Building a superpotential for an algebraically screened charge in two dimensions, one function at a time

In the continuum in two dimensions, H = −½∇² + V(r) in atomic units, with V(r) = −1/(r(1 + 0.04r)³). Bound the lowest level E with m = 0 and with |m| = 1 by factorizing H. Errors are relative to the binding energy.

Bounds are rounded outwards (lower ones down, upper ones up). Errors come from the printed numbers, unless stated otherwise.

For m = 0 and any φ(r), let A = d/dr − 1/(2r) + φ. On reduced radial functions H = ½A†A + L, where L = V + ½(φ′ + φ/r − φ²), so E ≥ inf L (Barta), as A†A ≥ 0. If the solution of Au = 0 has a finite norm and energy, it gives the upper bound ⟨L⟩. Maximizing inf L is a convex problem. Of 27 candidate terms, each step adds the one that does best and can be rounded and proved in interval arithmetic, with near ties going to the shorter formula. A few of the others, picked by rank, are compared with it, using unrounded and uncertified optima. The tables give each step's bounds, L at a few radii, and the time to round and prove the lower bound. Errors are measured from the middle of the node count's interval.

1. Alone, a constant leaves an error of 6.1%. Using 1/(2 + r) instead would make it 3.9 times as large, and using e^(−0.5r) instead would make it 4.3 times as large. With φ = 2, L = 1/r − 2 − 1/(r(1 + 0.04r)³) ≥ −2, tightest at r = ∞. Here u = √r exp(−2r).
2. Adding 1/(2 + r) removes 92% of the error. That gain would be 99% as large with e^(−0.5r), under 1% with r/(4 + r²) and under 1% with 1/r. With φ = 1.946 + 0.12/(2 + r), L = 0.973/r − 1.893458 − 1/(r(1 + 0.04r)³) + 0.06/(r(2 + r)) − 0.23352/(2 + r) − 0.0672/(2 + r)² ≥ −1.8943, tightest at r ≈ 0.23 and ∞. Here u = √r (2 + r)^(−0.12) exp(−1.946r).
3. Adding r e^(−0.5r) removes 98% of the error. That gain would be 91% as large with r/(4 + r²), 75% with r/√(0.25 + r²) and under 1% with 1/√r. With φ = 1.941 + 0.1181/(2 + r) + 0.02427r e^(−0.5r), L = 0.9705/r − 1.8837405 − 1/(r(1 + 0.04r)³) + 0.05905/(r(2 + r)) − 0.2292321/(2 + r) + 0.02427e^(−0.5r) − 0.05317557r e^(−0.5r) − 0.066023805/(2 + r)² − 0.002866287r e^(−0.5r)/(2 + r) − 0.00029451645r²e^(−r) ≥ −1.88475, tightest at r ≈ 0.096 and 0.68.

A validated node count gives −1.88457694 < E < −1.88457693.
step | lower | error | upper | error | L(0.03) | L(0.17) | L(0.42) | L(0.84) | L(2) | time
1 | −2 | 6.1% | −1.8845734 | 0.00019% | −1.88 | −1.88 | −1.88 | −1.89 | −1.90 | 5 ms
2 | −1.8943 | 0.52% | −1.884561 | 0.00085% | −1.8199 | −1.8931 | −1.8906 | −1.8786 | −1.8590 | 30 ms
3 | −1.88475 | 0.0092% | −1.88457680 | 7.2×10⁻⁶% | −1.88439 | −1.88470 | −1.88467 | −1.88469 | −1.88034 | 60 ms

Refitting without one term multiplies the final unrounded error by 100 (a constant), 730 (1/(2 + r)) and 61 (r e^(−0.5r)).

For |m| = 1, L = V + ½(φ′ + 3φ/r − φ²).

1. Alone, 1/(10 + r) leaves an error of 18%. Using e^(−0.1r) instead would make it 1.3 times as large, and using 1/√r instead would make it 4.0 times as large. With φ = 8/(10 + r), L = −1/(r(1 + 0.04r)³) + 12/(r(10 + r)) − 36/(10 + r)² ≥ −0.148, tightest at r ≈ 2.2. Here u = r^(3/2) (10 + r)⁻⁸.
2. Adding r/(100 + r²) removes 96% of the error. That gain would be 99% as large with r e^(−0.1r). With φ = 6.8/(10 + r) + 4.134r/(100 + r²), L = −1/(r(1 + 0.04r)³) + 10.2/(r(10 + r)) + 8.268/(100 + r²) − 26.52/(10 + r)² − 28.1112r/((10 + r)(100 + r²)) − 12.678978r²/(100 + r²)² ≥ −0.12672, tightest at r ≈ 1.5 and 5.0. Here u = r^(3/2) (10 + r)^(−6.8) (100 + r²)^(−2.067).
3. Adding a constant removes 69% of the error. That gain would be 80% as large with r/(4 + r²). With φ = 2/(10 + r) + 0.43r/(100 + r²) + 0.4713, L = 0.70695/r − 0.111061845 − 1/(r(1 + 0.04r)³) + 3/(r(10 + r)) − 0.9426/(10 + r) + 0.86/(100 + r²) − 0.202659r/(100 + r²) − 3/(10 + r)² − 0.86r/((10 + r)(100 + r²)) − 0.52245r²/(100 + r²)² ≥ −0.1261, tightest at r ≈ 1.8 and 7.1.

A validated node count gives −0.125826366 < E < −0.125826365.
step | lower | error | upper | error | L(0.5) | L(1.6) | L(2.9) | L(4.8) | L(9) | time
1 | −0.148 | 18% | −0.1229 | 2.3% | 0.075 | −0.140 | −0.144 | −0.118 | −0.074 | 9 ms
2 | −0.12672 | 0.71% | −0.125807 | 0.015% | −0.1135 | −0.12666 | −0.12590 | −0.12670 | −0.11722 | 30 ms
3 | −0.1261 | 0.22% | −0.12582603 | 0.00027% | −0.12021 | −0.12606 | −0.12593 | −0.12592 | −0.12593 | 50 ms

At step 3 the dual optimum (uncertified), the lowest-energy distribution that these terms can't rule out, puts probabilities 0.6768 and 0.3232 at r ≈ 1.805 and 6.570. Its ⟨r⟩ ≈ 3.35 and ⟨V⟩ ≈ −0.329 compare with the true 3.18 and −0.328.

These factorizations alone put the excitation energy between 1.75847 and 1.75893.